Lower bounds from spin-reflection positivity for an octagonal bipyramid in the attractive Hubbard model

The 10 sites have one orbital each, and the 24 bonds are 1–2–…–9, 1–8, 1–9, 1–10, 2–9, 2–10, 3–9, 3–10, 4–9, 4–10, 5–9, 5–10, 6–9, 6–10, 7–9, 7–10 and 8–10. The Hamiltonian is H = −t Σ hᵢⱼ + U Σ nᵢ↑nᵢ↓, where hᵢⱼ = Σσ (c†ᵢσ cⱼσ + h.c.) hops along a bond. Here t = 1 and U = −2, so energies are in units of t.

E(N) is the lowest energy of this finite lattice model with N electrons. We certify E(10) and its even neighbours.

Bounds are rounded outwards (lower ones down, upper ones up), unless marked ≈. Differences and percentages come from the printed numbers.

Every multiplet of 10 electrons has a state with five of each spin. Its amplitudes form a 252×252 matrix W, indexed by the up and down occupations a and b. H acts as L(W) = TW + WT + D∘W, where T is the one-body operator for five spinless fermions, ∘ multiplies entries and D(a, b) = −2a·b. So D is minus a Gram matrix.

Replacing a Hermitian W by |W| can't raise that term and changes no other, so some lowest state has W₀ ⪰ 0 (Lieb). If W ≻ 0 and L(W) ⪰ eW, then E(10) tr(W₀W) = tr(W₀L(W)) ≥ e tr(W₀W). This matrix form of Barta's bound needs only 252×252 factorizations for 63,504 amplitudes. The one-electron levels are −5.123, −1.414 (twice), 0 (three times), 1.414 (twice), 2 and 3.123. W = 1 has L(W) = 2T − 10, so the lowest five give e ≈ 2×(−7.951) − 10 = −25.902. The best determinant found gives −21.50413 and a converged Lanczos vector −21.95039. Errors below are measured from the latter, as shares of the correlation energy between the two, 0.44626.

The matrix exp(−βT) is a number-projected BCS state, and multiplying its entries by exp(−gD), a Gutzwiller factor, keeps it positive. With tr W² = 1 and δ = 10⁻⁷ added to the diagonal, the largest e and the Rayleigh quotient bracket E(10) (a dash is below −100):

β | g = 0 | g = 0.05 | g = 0.1 | g = 0.2 | g = 0.3
0.3 | [−23.3, −19.4] | [−23.4, −19.0] | [−23.6, −18.6] | [−23.9, −17.6] | [−24.1, −16.6]
0.5 | [−40, −20.9] | [−22.81, −20.7] | [−22.84, −20.4] | [−23.2, −19.7] | [−23.6, −18.7]
0.7 | [–, −21.46] | [−24.5, −21.43] | [−22.45, −21.30] | [−22.83, −20.7] | [−23.3, −19.8]
1.5 | [–, −21.56] | [−50, −21.78] | [−29.0, −21.887] | [−24.1, −21.76] | [−23.5, −21.22]
3 | [–, −21.37] | [−69, −21.64] | [−55, −21.80] | [−47, −21.79] | [−41, −21.38]
10 | [–, −21.35] | [–, −21.62] | [–, −21.78] | [−78, −21.78] | [−55, −21.38]

The best lower bound here, at β = 0.7 and g = 0.1, errs by 112%, and the best upper bound, at β = 1.5 and g = 0.1, by 14%. The latter state's own lower bound is worse than that of W = 1. Lanczos vectors grown from W = 1 needn't be positive, so δ is tuned for their lower bounds.

steps | least eigenvalue of W | δ | E(10) ≥ | error | E(10) ≤ | error
4 | −0.03 | 0.1 | −23.57 | 363% | −20.335 | 362%
8 | −0.004 | 0.03 | −22.47 | 116% | −21.874 | 17%
12 | −5×10⁻⁴ | 0.003 | −22.14 | 42% | −21.9428 | 1.7%
16 | −10⁻⁴ | 0.001 | −22.001 | 11% | −21.9446 | 1.3%
24 | −8×10⁻⁵ | 0.001 | −22.013 | 14% | −21.95033 | 0.013%

After 62 Lanczos steps, W's eigenvalues begin 0.634, 0.634, 0.307, 0.112 and 0.112. With δ = 10⁻⁷ it proves −21.95040 ≤ E(10) ≤ −21.95039, in 0.4 s. Other sectors go the same way.

N | size of W | free electrons | E(N) ≥ | E(N) ≤ | E(N) − E(N − 2)
4 | 45 | −13.074 | −14.3830 | −14.3829 | –
6 | 120 | −15.902 | −18.1481 | −18.1480 | [−3.7652, −3.7650]
8 | 210 | −15.902 | −20.1496 | −20.1495 | [−2.0016, −2.0014]
10 | 252 | −15.902 | −21.9504 | −21.9503 | [−1.8009, −1.8007]
12 | 210 | −15.902 | −23.6669 | −23.6668 | [−1.7166, −1.7164]
14 | 120 | −13.074 | −23.6692 | −23.6691 | [−0.0024, −0.0022]

So at N = 10 the next pair costs 0.0841 to 0.0845 more than the last, against 0.000 for free electrons.